A wire network of eight cells at flux 3/10 per square

· · · 1 ·
2 3 1 1 1
4 3 1 1 ·
5 6 · 7 ·
· 8 · · ·

Equal digits mark the unit squares of one cell, and thin wires follow the cells' outlines. With f = 3/10 flux quanta per square, bound the lowest eigenvalue λ of (−i d/ds − a)², where a is the vector potential along a wire and junctions are Kirchhoff. In a superconductor, λ sets the Little–Parks shift of Tc.

Bounds are rounded outwards (lower ones down, upper ones up). Percentages come from the printed bounds.

From the picture's lower left corner, the junctions are at A(1, 4), B(2, 4), C(0, 3), D(1, 3), E(0, 2), F(1, 2), G(2, 2), H(3, 2), I(4, 2), J(1, 1), K(2, 1). A ring of length P whose flux is δ from an integer costs at least (2πδ/P)². Share out each wire's kinetic energy among rings:

cells enclosed | wires | P | flux | level | share | share×level ≥
1 | BG BI GH HI | 12 | 9/5 | π²/900 | 1/6 | 0.0018
2 | AC AD CD | 4 | 3/10 | 9π²/400 | 1/6 | 0.0370
3 | AB AD BG DF FG | 6 | 3/5 | 4π²/225 | 1/6 | 0.0292
7 | HI HI′ | 4 | 3/10 | 9π²/400 | 1/6 | 0.0370
8 | JK JK′ | 4 | 3/10 | 9π²/400 | 1/6 | 0.0370
1, 3 | AB AD BI DF FG GH HI | 14 | 12/5 | 4π²/1225 | 2/3 | 0.0214
4, 5 | CD CE DF EJ FJ | 6 | 3/5 | 4π²/225 | 1/6 | 0.0292
5, 6 | EF EJ FG GK JK | 6 | 3/5 | 4π²/225 | 1/6 | 0.0292
1, 2, 3, 4, 6, 7 | AB AC BI CE EF FJ GH GK HI′ JK | 20 | 18/5 | π²/625 | 1/6 | 0.0026

No wire's shares may exceed 1 in all, and each wire collects share×level from every ring through it. The phase θ is for later.

wire | cells beside it | ℓ | θ = 2πf∫x dy | share used | cost per probability
AB | 3 | 1 | 0 | 1 | 0.0292 + 0.0214 + 0.0026 = 0.0532
AC | 2 | 2 | 0 | 1/3 | 0.0370 + 0.0026 = 0.0396
AD | 2, 3 | 1 | −3π/5 | 1 | 0.0370 + 0.0292 + 0.0214 = 0.0876
BG | 1, 3 | 2 | −12π/5 | 1/3 | 0.0018 + 0.0292 = 0.0310
BI | 1 | 8 | −6π | 1 | 0.0018 + 0.0214 + 0.0026 = 0.0258
CD | 2, 4 | 1 | 0 | 1/3 | 0.0370 + 0.0292 = 0.0662
CE | 4 | 1 | 0 | 1/3 | 0.0292 + 0.0026 = 0.0318
DF | 3, 4 | 1 | −3π/5 | 1 | 0.0292 + 0.0214 + 0.0292 = 0.0798
EF | 4, 5 | 1 | 0 | 1/3 | 0.0292 + 0.0026 = 0.0318
EJ | 5 | 2 | 0 | 1/3 | 0.0292 + 0.0292 = 0.0584
FG | 3, 6 | 1 | 0 | 1 | 0.0292 + 0.0214 + 0.0292 = 0.0798
FJ | 5, 6 | 1 | −3π/5 | 1/3 | 0.0292 + 0.0026 = 0.0318
GH | 1 | 1 | 0 | 1 | 0.0018 + 0.0214 + 0.0026 = 0.0258
GK | 6 | 1 | −6π/5 | 1/3 | 0.0292 + 0.0026 = 0.0318
HI | 1, 7 | 1 | 0 | 1 | 0.0018 + 0.0370 + 0.0214 = 0.0602
HI′ | 7 | 3 | 3π/5 | 1/3 | 0.0370 + 0.0026 = 0.0396
JK | 6, 8 | 1 | 0 | 1/2 | 0.0370 + 0.0292 + 0.0026 = 0.0688
JK′ | 8 | 3 | 3π/5 | 1/6 | 0.0370

The cheapest wire bounds the whole, so λ ≥ 0.0258, set by BI and GH. From above, London's trial state has constant modulus. If its phase winds (2, 0, 1, 0, 0, 0, 0, 0) times around the cells, its loop currents 2πj obey Kirchhoff's equations, with lengths as resistances and winding − flux as the source:

12j₁ − 2j₃ − j₇ = 2 − 9/5
4j₂ − j₃ − j₄ = −3/10
−2j₁ − j₂ + 6j₃ − j₄ − j₆ = 1 − 3/5
−j₂ − j₃ + 4j₄ − j₅ = −3/10
−j₄ + 4j₅ − j₆ = −3/10
−j₃ − j₅ + 4j₆ − j₈ = −3/10
−j₁ + 4j₇ = −3/10
−j₆ + 4j₈ = −3/10

Thus j ≈ (0.0119, −0.1070, 0.0075, −0.1356, −0.1429, −0.1361, −0.0720, −0.1090), and Σj×(right side) ≈ 0.2162. Times 4π², over the total length 32, this gives λ ≤ 0.2668. The windings (2, 0, 1, 0, 1, 0, 0, 0) give the next-lowest value, 0.2780.

Solving on each wire gives an exact count. The levels below k² number Σ⌊kℓ/π⌋ plus the negative pivots of the Hermitian matrix with diagonal Σ cot kℓ and off-diagonals −Σexp(iθ)/sin kℓ.

Here every kℓ is below π, so only the pivots count.

k | pivots, A to K | count
0.287 | 8.32, 2.55, 7.68, 6.31, 6.32, 10.1, 9.01, 6.25, 0.251, 7.34, 0.027 | 0
0.2871 | 8.32, 2.55, 7.67, 6.31, 6.31, 10.1, 9.00, 6.25, 0.245, 7.34, −0.112 | 1

The count gives 0.082369 ≤ λ ≤ 0.082427. The rings reach 31% of that upper bound, and London's exceeds it by 224%.

The three methods at this and other fields:

flux f | rings' bound, best shares | λ | London's bound | windings
1/20 | 0.0162 | 0.0288 to 0.0289 | 0.0303 | (0, 0, 0, 0, 0, 0, 0, 0)
1/10 | 0.0223 | 0.0517 to 0.0518 | 0.0630 | (1, 0, 0, 0, 0, 0, 0, 0)
1/5 | 0.0322 | 0.0736 to 0.0737 | 0.149 | (1, 0, 1, 0, 0, 0, 0, 0)
3/10 | 0.0272 | 0.082369 to 0.082427 | 0.267 | (2, 0, 1, 0, 0, 0, 0, 0)
2/5 | 0.0379 | 0.0949 to 0.0950 | 0.368 | (2, 0, 1, 1, 0, 1, 0, 0)
1/2 | 0.0474 | 0.0887 to 0.0888 | 0.358 | (3, 0, 1, 1, 0, 1, 0, 0)